Temple and Schur bounds for Ni₄ as an open chain of 4

All 4 sites are Ni²⁺ (s = 1). H = Σ J Sᵢ·Sⱼ over 3 bonds (model values, cm⁻¹):
J = 16 on 3–4
J = 15 on 1–2
J = 12 on 2–3
Bound E(S), the lowest energy of total spin S, and find the ground state's spin.

Bounds are rounded outwards (lower ones down, upper ones up), and the terms of Schur's sum are rounded up. Errors and differences come from the printed numbers.

With S(…) summing spins, H is H₀ = 15 S₁·S₂ + 16 S₃·S₄ plus V = 12 S₂·S₃. If S(1,2) and S(3,4) have spins a and b, H₀ has Kambe's levels ε = 7.5 a(a+1) + 8 b(b+1) − 62. Also 12 S₂·S₃ ≥ −12×1×(1 + 1) = −24.

By Weyl, a sector's nth level is at least its nth ε − 24; ρ is this bound for n = 2. Its first Kambe state has ⟨H⟩ = η ≥ E, where each bond of V adds J × projection factors × the dot product of the groups it joins. V's squared elements w to other states follow from 6j symbols, and only nonzero ones are listed. Temple gives E ≥ η − Σw/(ρ − η) if η < ρ. The Schur complement gives E ≥ L if L < ρ and Σ w/(ε − 24 − L) ≤ η − L.

S = 0, 3 multiplets: (a, b) = (0, 0) at ε = −62, (1, 1) at −31, (2, 2) at 31.
  η = −62 + 0 = −62, and ρ = −55.
  To (1, 1) at −31: w = 12²×4/3 = 192
  Temple: E ≥ −62 − 192/7 ≥ −89.43, worse than Weyl's −86.
  Schur: L = −72.8 works, as 192/17.8 ≤ 10.787 ≤ 10.8.

S = 1, 6 multiplets: (a, b) = (1, 0) at ε = −47, (0, 1) at −46, (1, 1) at −31, (2, 1) at −1, …
  η = −47 + 0 = −47, and ρ = −70.
  To (0, 1) at −46: w = 12²×4/9 = 64
  To (1, 1) at −31: w = 12²×1/3 = 48
  To (2, 1) at −1: w = 12²×5/9 = 80
  Temple fails, as η ≥ ρ.
  Schur: L = −72.97 works, as 64/2.97 + 48/17.97 + 80/47.97 ≤ 21.549 + 2.672 + 1.668 = 25.889 ≤ 25.97. Weyl's −71 is better.

S = 2, 6 multiplets: (a, b) = (1, 1) at ε = −31, (2, 0) at −17, (0, 2) at −14, (2, 1) at −1, …
  η = −31 + 12×(1/2)×(1/2) = −28, and ρ = −41.
  To (2, 0) at −17: w = 12²×1/3 = 48
  To (0, 2) at −14: w = 12²×1/3 = 48
  To (2, 1) at −1: w = 12²×3/16 = 27
  To (1, 2) at 1: w = 12²×3/16 = 27
  To (2, 2) at 31: w = 12²×7/48 = 21
  Temple fails, as η ≥ ρ.
  Schur: L = −46.13 works, as 48/5.13 + 48/8.13 + 27/21.13 + 27/23.13 + 21/53.13 ≤ 9.357 + 5.905 + 1.278 + 1.168 + 0.396 = 18.104 ≤ 18.13.

Diagonalization certifies −68.286 ≤ E(0) ≤ −68.285. Errors from that upper end, relative to η − E ≈ −62 + 68.285 = 6.285, with Schur and Ritz keeping the lowest Kambe states exactly:
  Weyl: ≥ −86 (282%)
  Temple: ≥ −89.43 (336%)
  1 state: ≥ −72.8 (72%), ≤ −62 (100%)
  2 states: ≥ −68.296 (0.18%), ≤ −68.16 (2.0%)

For other spins Weyl gives E(3) ≥ −25 from (2, 1), E(4) ≥ 7 from (2, 2). That leaves S = 0 and 1 open. With every sector diagonalized, E(0) ≤ −68.285 and any other spin has E ≥ −59.42, so 0 is lowest, by at least 8.865 cm⁻¹.